The best order of 7 unequal ions on a ring

7 classical particles move on a circle of radius 1: 1 of kind A (charge q = 1), 3 of kind B (charge q = 3), 1 of kind C (charge q = 4), 1 of kind D (charge q = 6) and 1 of kind E (charge q = 9). A pair at chord distance r adds qq′/r. Find the order in the ground state, and enclose its energy E₀.

Bounds, including the cost of other orders, are rounded outwards (lower ones down, upper ones up), and the closest rival's energy down and its slack up. Percentages come from the printed bounds.

Clusters first. Each pair is best off diametrically opposite, which gives AB 3 × 1.5, AC 1 × 2, AD 1 × 3, AE 1 × 4.5, BB 3 × 4.5, BC 3 × 6, BD 3 × 9, BE 3 × 13.5, CD 1 × 12, CE 1 × 18, DE 1 × 27. So E₀ ≥ 170. The sum of a triple's three such pair energies has the minimum (certified as below) ABB 8.437 (×3), ABC 10.611 (×3), ABD 14.895 (×3), ABE 21.231 (×3), ACD 18.665 (×1), ACE 26.573 (×1), ADE 37.140 (×1), BBB 15.588 (×1), BBC 19.019 (×3), BBD 25.733 (×3), BBE 35.587 (×3), BCD 30.938 (×3), BCE 42.503 (×3), BDE 56.052 (×3), CDE 65.133 (×1). Each pair lies in 5 triples, and dividing the total by 5 gives E₀ ≥ 191.62. The 35 clusters of 4, divided by 10, give 208.95. The 21 clusters of 5, divided by 10, give 223.70.

In a fixed cyclic order a pair's angle θ stays between 0 and 2π, and with r = 2 sin(θ/2) its energy has a second derivative of at least (1/8)qq′. Under shifts δ with Σqδ = 0, the pairs' Taylor terms ½ × (1/8)qq′(δ − δ′)² add up to (29/16)Σqδ², as Σq = 29. So trial angles with net torques G (per radian) bound their whole order by E ≥ E_trial − Σ (4/29)G²/q. Take ACBDBBE at 0, 37.2, 85.4, 141.3, 197.2, 241.5, 307.8 degrees. For each later particle, a row gives the distance, the pair energy and the torque on that particle, each calculated from the angles.
A₁ | 0.6379, 6.270392, 9.316 | 1.3563, 2.211868, 1.1985 | 1.887, 3.179609, 0.5583 | 1.9775, 1.517057, −0.1147 | 1.7188, 1.745391, −0.5192 | 0.8799, 10.228687, −10.4397
C₂ | 0.8167, 14.693981, 16.4244 | 1.5771, 15.217849, 5.9341 | 1.9696, 6.09256, 0.5371 | 1.9552, 6.13748, −0.6607 | 1.4068, 25.590184, −12.9298
B₃ | 0.9374, 19.202013, 18.0949 | 1.6561, 5.434387, 1.8397 | 1.9567, 4.599681, 0.4867 | 1.8646, 14.479948, −2.8082
D₄ | 0.9374, 19.202013, 18.0949 | 1.5343, 11.731503, 4.9045 | 1.9861, 27.188458, 1.609
B₅ | 0.7541, 11.935305, 14.6598 | 1.6443, 16.42048, 5.685
B₆ | 1.0937, 24.687619, 18.8993
particle | G | slack
A₁ | 0.0008 | 8.8×10⁻⁸
C₂ | 0.0109 | 4.1×10⁻⁶
B₃ | 0.0098 | 4.4×10⁻⁶
D₄ | −0.0211 | 1.0×10⁻⁵
B₅ | 0.0122 | 6.8×10⁻⁶
B₆ | −0.0282 | 3.7×10⁻⁵
E₇ | 0.0156 | 3.7×10⁻⁶
The rows' pair energies sum to 25.153004 + 67.732054 + 43.716029 + 58.121974 + 28.355785 + 24.687619. The minimum for ACBDBBE is therefore in [247.76639, 247.76647].

trial for ACBDBBE | lower | upper | gap/E₀
equal spacing | 219 | 252 | 13%
equilibrium rounded to 5° | 246.4 | 248.1 | 0.69%
equilibrium rounded to 1° | 247.736 | 247.772 | 0.015%
equilibrium rounded to 0.1° | 247.766399 | 247.766465 | 2.7×10⁻⁵%
Measured from the final upper bound, the cluster bounds leave 31%, 23%, 16% and 9.7%.

The closest rival, ABDBCBE, taken at 0, 33.1, 89.2, 145.1, 193.1, 241.8, 308.2, has the torques −0.0268, 0.0599, 0.0101, −0.0855, 0.0926, −0.0708, 0.0206, so it can't go below its energy less its slack, 247.7869 − 0.0012 = 247.7857. Certifying all 60 orders (up to rotation and reflection) at their equilibria, in interval arithmetic, took 0.06 s. The table has the lowest 14 and the highest two.
rank | order | spacings, each to the nearest degree | E, at least
1 | ACBDBBE | 37, 48, 56, 56, 44, 66, 52 | 247.766456
2 | ABDBCBE | 33, 56, 56, 48, 49, 66, 52 | 247.7868
3 | ABCDBBE | 33, 48, 61, 56, 44, 66, 51 | 247.8326
4 | ABDCBBE | 33, 56, 61, 48, 44, 66, 52 | 247.8486
5 | ABBDCBE | 33, 43, 56, 61, 49, 67, 51 | 247.8621
6 | ABCBDBE | 33, 48, 48, 56, 57, 67, 51 | 247.8631
7 | ACBEBBD | 36, 49, 67, 66, 44, 56, 43 | 247.874
8 | ACDBBBE | 38, 61, 56, 43, 44, 66, 52 | 247.880
9 | ACBBDBE | 37, 47, 43, 56, 57, 67, 52 | 247.881
10 | ADBCBBE | 45, 56, 48, 47, 44, 66, 54 | 247.890
11 | ABEBCBD | 32, 66, 67, 49, 48, 56, 42 | 247.904
12 | ADBBCBE | 45, 56, 43, 47, 48, 66, 54 | 247.912
13 | ABBDBCE | 33, 43, 56, 56, 49, 72, 51 | 247.938
14 | ABDBBCE | 33, 56, 56, 43, 48, 72, 52 | 247.947
59 | ABBCEDB | 30, 42, 48, 72, 82, 55, 30 | 248.92
60 | ABBDECB | 30, 42, 56, 82, 72, 47, 30 | 248.94
The first equilibrium's energy is at most 247.766457. So 247.766456 ≤ E₀ ≤ 247.766457, and the ground state is ACBDBBE. Any inequivalent order costs at least 0.020 more, about 0.0081% of E₀.